The transverse-field Ising model on a polyhedron of 14 triangles and 2 quadrilaterals, at Γ = 4

With Pauli matrices on 11 sites, H = C − Γ Σ Xᵢ and C = Σ J ZᵢZⱼ over 25 bonds:
J = 2 on 1–2, 1–3, 2–3, 2–8, 3–6, 5–6, 5–10, 5–11, 8–11, 10–11
J = 1 on 1–7, 6–7, 6–9, 7–8, 7–9, 8–9, 9–10
J = −1 on 2–4, 2–7, 3–4, 3–7, 4–5, 4–11, 5–9, 9–11
Bound the lowest energy E₀.

Bounds are rounded outwards (lower ones down, upper ones up), and the values g(b) are rounded down before they are summed. Errors come from the printed bounds.

C is least, −25, in 2 configurations, such as {1,6,8,10} down, which frustrates 2–3, 5–11, 7–9. So −25 − 11×4 = −69 ≤ E₀ ≤ −44, the energy with every X = 1. Give each site half of its bonds' energy, of size at most ½Σ|J|. Xᵢ anticommutes with that, so E₀ ≥ −√(4² + 2²) − 2×√(4² + 2.5²) − 4×√(4² + 3²) − 4×√(4² + 4²) ≥ −56.534.

No off-diagonal element is positive, so E₀ ≥ min Hψ/ψ over configurations, for any ψ > 0 (Barta). Take ψ = r^(C/2) with r = 0.8943. If flipping site i raises C by 2bᵢ, then Hψ/ψ = Σ g(bᵢ) with g(b) = −b/2 − 4×0.8943ᵇ, which is at least −5.637 at b = 8, −5.047 at 6, −4.789 at 5, −4.559 at 4, −4.361 at 3, −4.2 at 2, −4.078 at 1, −4 at 0, −3.973 at −1, −4.002 at −2, −4.093 at −3, −4.254 at −4, −4.493 at −5, −4.82 at −6, −5.777 at −8. The worst configuration at 9 of the 22 values of C:
C | configurations | down spins of the worst | Hψ/ψ
−25 | 2 | {1,6,8,10} | 2g(6) + 2g(5) + 7g(4) ≥ −51.585
−17 | 14 | {2,3,4,5,7,9} | g(8) + g(6) + g(5) + 3g(4) + 3g(2) + g(1) + g(−4) ≥ −50.082
−15 | 36 | {1,6,8} | 2g(6) + g(5) + 4g(4) + g(2) + 2g(0) + g(−5) ≥ −49.812
−5 | 208 | {1,4,6,10} | g(6) + 2g(5) + 4g(2) + 2g(−2) + g(−4) + g(−6) ≥ −48.503
−1 | 222 | {2,3,4,7,9} | g(5) + 3g(4) + 2g(2) + 2g(0) + g(−3) + 2g(−8) ≥ −50.513
3 | 182 | {2,4,6,7,9} | g(8) + 2g(2) + g(1) + 2g(0) + 2g(−2) + g(−3) + g(−4) + g(−8) ≥ −48.243
9 | 120 | {1,2,3,6,8} | 3g(2) + 4g(0) + g(−3) + g(−5) + 2g(−8) ≥ −48.74
23 | 6 | {4,7,9} | 2g(0) + 2g(−2) + 2g(−3) + g(−4) + 4g(−8) ≥ −51.552
27 | 2 | {4} | 2g(−2) + g(−4) + 2g(−5) + 6g(−6) ≥ −50.164
The other 13 values of C give at least −50.02, so Barta's bound is E₀ ≥ −51.585.

The eigenvector certifies −47.38869 ≤ E₀ ≤ −47.38868. It has mean X ≈ 0.92, and weight ≈ 0.028 on the 2 minima of C. Optimized Barta and Rayleigh bounds, with sizes counted after symmetry, and errors from that upper end relative to the 3.38868 that it gains below −44:
  log ψ ∝ C (1 parameter): −51.572 (123%) and −47.281 (3.2%)
  a weight per bond (8 parameters): −49.627 (66%) and −47.326 (1.8%)
  + ZᵢZⱼ at distance 2 (18 parameters): −47.891 (15%) and −47.3855 (0.094%)
  + all ZᵢZⱼ (20 parameters): −47.769 (11%) and −47.3873 (0.041%)
  + any function of each bᵢ (35 parameters, 0.1 s): −47.522 (3.9%) and −47.3883 (0.011%)
Minimizing ⟨H⟩ subject only to ⟨O†O⟩ ≥ 0 needs no enumeration. It gives −47.619 (6.8%; 65 moments) with O spanned by 1 and single Paulis, −47.619 (6.8%; 181 moments) with bond ZZ too and −47.3941 (0.16%; 1389 moments, 2 s) with all bond strings.

The two simple lower bounds at other fields, each retuned, with wC shared out among the sites and the rest bounded by C's minimum:
Γ | w | anticommutation ≥ | r | Barta ≥ | E₀ ≤
0.25 | 0.1 | −26.98 | 0.626 | −25.35 | −25.07
1 | 0.3 | −32.80 | 0.755 | −28.14 | −26.25
3 | 0.95 | −48.38 | 0.8685 | −42.49 | −37.68
10 | 1 | −115.66 | 0.9526 | −113.31 | −111.34